Entropy of a three-state model with exclusions up to second neighbours on the square lattice

Each site of the infinite square lattice is in one of the states a, b, c. Nearest neighbours may not form the pairs bb, bc or cc, and diagonal neighbours may not form the pairs bb or cc, in either order. All allowed configurations have weight 1. Bound κ = lim Z^(1/N), where Z sums these weights on a rectangle of N sites with free boundaries. The entropy per site is ln κ.

Bounds are rounded outwards (lower ones down, upper ones up). Gaps and percentages come from the printed numbers.

Let λₙ and μₙ be the growth factors of Z per row on an open strip and on a cylinder, with rows of n sites. Building Z column by column instead uses a matrix S that is symmetric, because the weights are mirror symmetric. Rayleigh's principle for S, with half of a strip as trial vector, gives κ^(n−m) ≥ λₙ/λₘ for odd m < n, and tr Sⁿ gives κⁿ ≤ μₙ for even n (Calkin–Wilf).

Each growth factor is the top eigenvalue of a transfer matrix T. Rows equivalent under spatial symmetry or exchanging b with c form one class, as do those joined by a slash, which continue alike. Entry (i, j) sums the weights of all rows of class j that can follow one of class i. Rows that are forbidden, or that nothing can follow, are left out.

Strip of 1, on a, b: T = [1 2; 1 0], so λ₁ = 2.
Strip of 2, on aa, ab: T = [1 4; 1 1], so λ₂ = 3. Closing it changes nothing, so μ₂ = λ₂.
Strip of 3, on aaa, aab, aba, bab, bac: T = [1 4 2 2 2; 1 2 1 0 0; 1 2 0 1 0; 1 0 1 0 0; 1 0 0 0 0] has the characteristic factor x³ − 4x² − 5x + 2, so λ₃ ≈ 4.9316.
Cylinder of 3, on aaa, aab: T = [1 6; 1 2], so μ₃ = 4.
Strip of 4, on aaaa, aaab, aaba, abab, abac, baab/baac: T = [1 4 4 4 4 4; 1 2 3 1 1 0; 1 3 1 1 0 2; 1 1 1 1 0 0; 1 1 0 0 0 0; 1 0 2 0 0 0] has the characteristic factor x³ − 6x² − 16x + 12, so λ₄ ≈ 7.8446.
Cylinder of 4, on aaaa, aaab, abab, abac: T = [1 8 4 4; 1 4 1 0; 1 2 1 0; 1 0 0 0] has the characteristic factor x⁴ − 6x³ − 9x² + 26x − 8, so μ₄ ≈ 6.7872.
Cylinder of 6, on aaaaaa, aaaaab, aaabab, aaabac, aabaab, aabaac, ababab, ababac: T = [1 12 12 12 6 6 4 12; 1 8 5 4 2 2 1 1; 1 5 3 0 1 1 1 0; 1 4 0 1 0 0 0 0; 1 4 2 0 2 0 0 0; 1 4 2 0 0 2 0 0; 1 3 3 0 0 0 1 0; 1 1 0 0 0 0 0 0] maps (34, 16, 10, 6, 8, 8, 7, 3) to (578, 278, 167, 104, 134, 134, 119, 50), so 50/3 ≤ μ₆ ≤ 278/16. Numerically, μ₆ ≈ 17.107.

Each eigenvalue lies between a Rayleigh quotient and the largest ratio (Tv)ᵢ/vᵢ of a positive vector (Collatz–Wielandt), and what follows uses those enclosures unrounded, or the exact values. The table takes the best m, and gives the least gap so far in ln κ over the entropy, Δ ≈ 0.473 per site.
n | m | κ ≥ | κ ≤ | gap/Δ | time
2 | 1 | 1.5000 | 1.7321 | 30% | <0.01 s
3 | 1 | 1.5702 | – | 21% | <0.01 s
4 | 3 | 1.5906 | 1.6141 | 3.1% | <0.01 s
5 | 3 | 1.5997 | – | 1.9% | <0.01 s
6 | 5 | 1.6025 | 1.6053 | 0.37% | <0.01 s
7 | 5 | 1.6036 | – | 0.22% | <0.01 s
8 | 7 | 1.60396 | 1.60431 | 0.046% | 0.05 s
9 | 7 | 1.60410 | – | 0.028% | 0.04 s
10 | 9 | 1.604147 | 1.604192 | 0.0059% | 0.8 s
11 | 9 | 1.604164 | – | 0.0037% | 0.5 s
12 | 11 | 1.6041697 | 1.6041758 | 0.00080% | 7 s

Parity matters here: λ₃/λ₂ = 1.644 exceeds κ and μ₃^(1/3) = 1.587 is below κ. In ln κ, the row n = 4 lies 1.8% of Δ below the best lower bound and 1.3% above the best upper one, whereas the naive λ₄^(1/4) = 1.674 lies 9.0% above the upper.

Altogether 0.4726063 ≤ ln κ ≤ 0.4726102. Averaging each interaction independently, like Pauling, gives κ ≈ 3 × (5/9)² × 49/81 = 0.56013, whose logarithm lies 222% of Δ below the lower bound.